Barta bounds for the 6gδ level of NH⁷⁺ at R = 2.5

An electron in ℝ³ has H = −½Δ − 7/r_A − 1/r_B in atomic units, with A and B fixed 2.5 apart. With ξ = (r_A+r_B)/2.5 and η = (r_B−r_A)/2.5, 6gδ is ρ²e^(2iφ)f(ξ)g(η), in cylindrical ρ and φ, where f has one node and g has 2 nodes. We enclose its energy E without any integral.

Bounds are rounded outwards (lower ones down, upper ones up). Gaps come from the printed bounds.

For E = −(8/25)p², 2r_Ar_B(H−E) acts on fg as the sum of
X = −(ξ²−1)∂² − 6ξ∂ + p²(ξ²−1) − 20ξ and Y = −(1−η²)∂² + 6η∂ + p²(1−η²) − 15η.
X's second eigenvalue α and Y's third β grow with p and cancel at 6gδ, so α + β ≥ 0 at some p proves E ≥ −(8/25)p². Barta's inequality, applied between the nodes, keeps them within the ranges of Xf/f and Yg/g for trial functions with the right numbers of nodes. These ratios have poles unless Xf and Yg vanish at the nodes.

From below, take p = 1.675, t = (ξ−1)/(ξ+1) in [0,1), and f = (ξ+1)^(2.971) e^(−1.675ξ)h(t). Then Xf/f has the term (3.35×5.971 − 20)ξ ≥ 0.00285, and the rest is −18.8659 − 14.7688t − [t(1−t)²h″ + (3 − 2.758t − 6.942t²)h′]/h. Put h = (t−0.5073)exp(∫v dt) with v = ℓ + (t−0.5073)(−0.31), where ℓ ≈ 0.7539 has the least degree that makes Xf vanish at 0.5073. That makes the rest
−15.6856 − 2.0334t + 4.3277t² − 3.2781t³ + 0.7571t⁴ − 0.0961t⁵,
whose turning and end values are −15.6856 at t = 0, −15.9983 at 0.38, −15.9419 at 0.78 and −16.0085 at 1. Adding the ξ term's 0.00285, α ≥ −16.006.
Put g = (η+0.018)(η−0.626)exp(∫v dη) with v = ℓ + (η+0.018)(η−0.626)(−0.011 + 0.003η), where ℓ ≈ 1.4998 + 0.0569η has the least degree that makes Yg vanish at −0.018 and 0.626. Then Yg/g = 2.8056 − 15η − 2.8056η² − (1−η²)(2.3133 + 0.1649η − 0.0254η² + 0.0074η³ + 0.0005η⁴ − (8×10⁻⁵)η⁵ + (9×10⁻⁶)η⁶) + 6η(1.4999 + 0.0635η − 0.0128η² + 0.003η³) − (−15.6276 − 6.1160η − 0.2288η² + 0.0476η³ − 0.012η⁴), the last bracket coming from differentiating the factor (η+0.018)(η−0.626). That is
16.1199 − 0.0493η + 0.1429η² + 0.0329η³ + 0.0040η⁴ + 0.0074η⁵ + 0.0005η⁶ − (8×10⁻⁵)η⁷ + (9×10⁻⁶)η⁸,
whose turning and end values are 16.2765 at η = −1, 16.1158 at 0.16 and 16.2583 at 1. So β ≥ 16.115, α + β ≥ 0.109, and E ≥ −(8/25)(1.675)² ≥ −0.8978. Here and below, coefficients are shown rounded, but each step and value uses the exact ones.

From above, take p = 1.666, and f = (ξ+1)^(3.002) e^(−1.666ξ)h(t). Then Xf/f has the term (3.332×6.002 − 20)ξ ≤ −0.001336, and the rest is −19.0087 − 15.0160t − [t(1−t)²h″ + (3 − 2.66t − 7.004t²)h′]/h. Put h = (t−0.511)exp(∫v dt) with v = ℓ + (t−0.511)(−0.495), where ℓ ≈ 0.7699 has the least degree that makes Xf vanish at 0.511. That makes the rest
−16.2064 − 1.0747t + 4.4426t² − 5.2985t³ + 1.5027t⁴ − 0.2450t⁵,
whose turning and end values are −16.2064 at t = 0, −16.2855 at 0.17, −16.2084 at 0.52 and −16.8792 at 1. Adding the ξ term's −0.001336, α ≤ −16.207.
Put g = (η+0.018)(η−0.625)exp(∫v dη) with v = ℓ + (η+0.018)(η−0.625)(−0.01 + 0.002η), where ℓ ≈ 1.5018 + 0.0319η has the least degree that makes Yg vanish at −0.018 and 0.625. Then Yg/g = 2.7756 − 15η − 2.7756η² − (1−η²)(2.2936 + 0.0916η − 0.0262η² + 0.0052η³ + 0.0003η⁴ − (4×10⁻⁵)η⁵ + (4×10⁻⁶)η⁶) + 6η(1.5019 + 0.0380η − 0.0112η² + 0.002η³) − (−15.7083 − 6.0882η − 0.1318η² + 0.0424η³ − 0.008η⁴)
= 16.1903 + 0.0079η − 0.0961η² − 0.0233η³ − 0.0065η⁴ + 0.0052η⁵ + 0.0003η⁶ − (4×10⁻⁵)η⁷ + (4×10⁻⁶)η⁸,
whose turning and end values are 16.0981 at η = −1, 16.1904 at 0.04 and 16.0777 at 1. So β ≤ 16.191, α + β ≤ −0.016, and E ≤ −(8/25)(1.666)² ≤ −0.8881.

At p = 1.675, α's floor −16.006 becomes −19.00 with the node 0.5073 at 0.4973, −17.10 with the node 0.5073 at 0.5173 and −16.11 without the coefficient −0.31. At p = 1.675, β's floor 16.115 becomes 13.66 with the node −0.018 at −0.068, 10.05 with the node −0.018 at 0.032, 7.32 with the node 0.626 at 0.576, 11.15 with the node 0.626 at 0.676, 16.119 without the coefficient −0.011 and 16.115 without the coefficient 0.003. A floor can rise here because the certificate's numbers were rounded. Without (ξ+1)^(2.971), Xf/f would fall like −9.95ξ and give no bound.

Tuning p, the nodes and the polynomials in the two exponents, of the listed degrees in t and η, gives these bounds on E. It starts from a fit to the finite-difference results below. The slack is how far the floors lie under α and β at the true p.
degrees | lower | upper | gap/(−E) | slack under α, β | time
1, 2 | −0.898 | −0.861 | 4.2% | 0.1, 0.04 | 0.1 s
1, 3 | −0.896 | −0.862 | 3.8% | 0.1, 0.005 | 0.1 s
2, 4 | −0.8923 | −0.8899 | 0.27% | 0.03, 0.0004 | 0.1 s
2, 5 | −0.8923 | −0.8899 | 0.27% | 0.03, 3×10⁻⁵ | 0.1 s
3, 6 | −0.89131 | −0.89094 | 0.042% | 0.001, <10⁻⁶ | 0.2 s
4, 8 | −0.891276 | −0.891254 | 0.0025% | 0.0004, <10⁻⁶ | 0.2 s
5, 10 | −0.8912644 | −0.8912611 | 0.00037% | 2×10⁻⁵, <10⁻⁶ | 0.2 s

Finite differences, uncertified, give E ≈ −0.891264 and α = −β ≈ −16.16, with f vanishing at t ≈ 0.510 and g vanishing at η ≈ −0.018 and 0.626.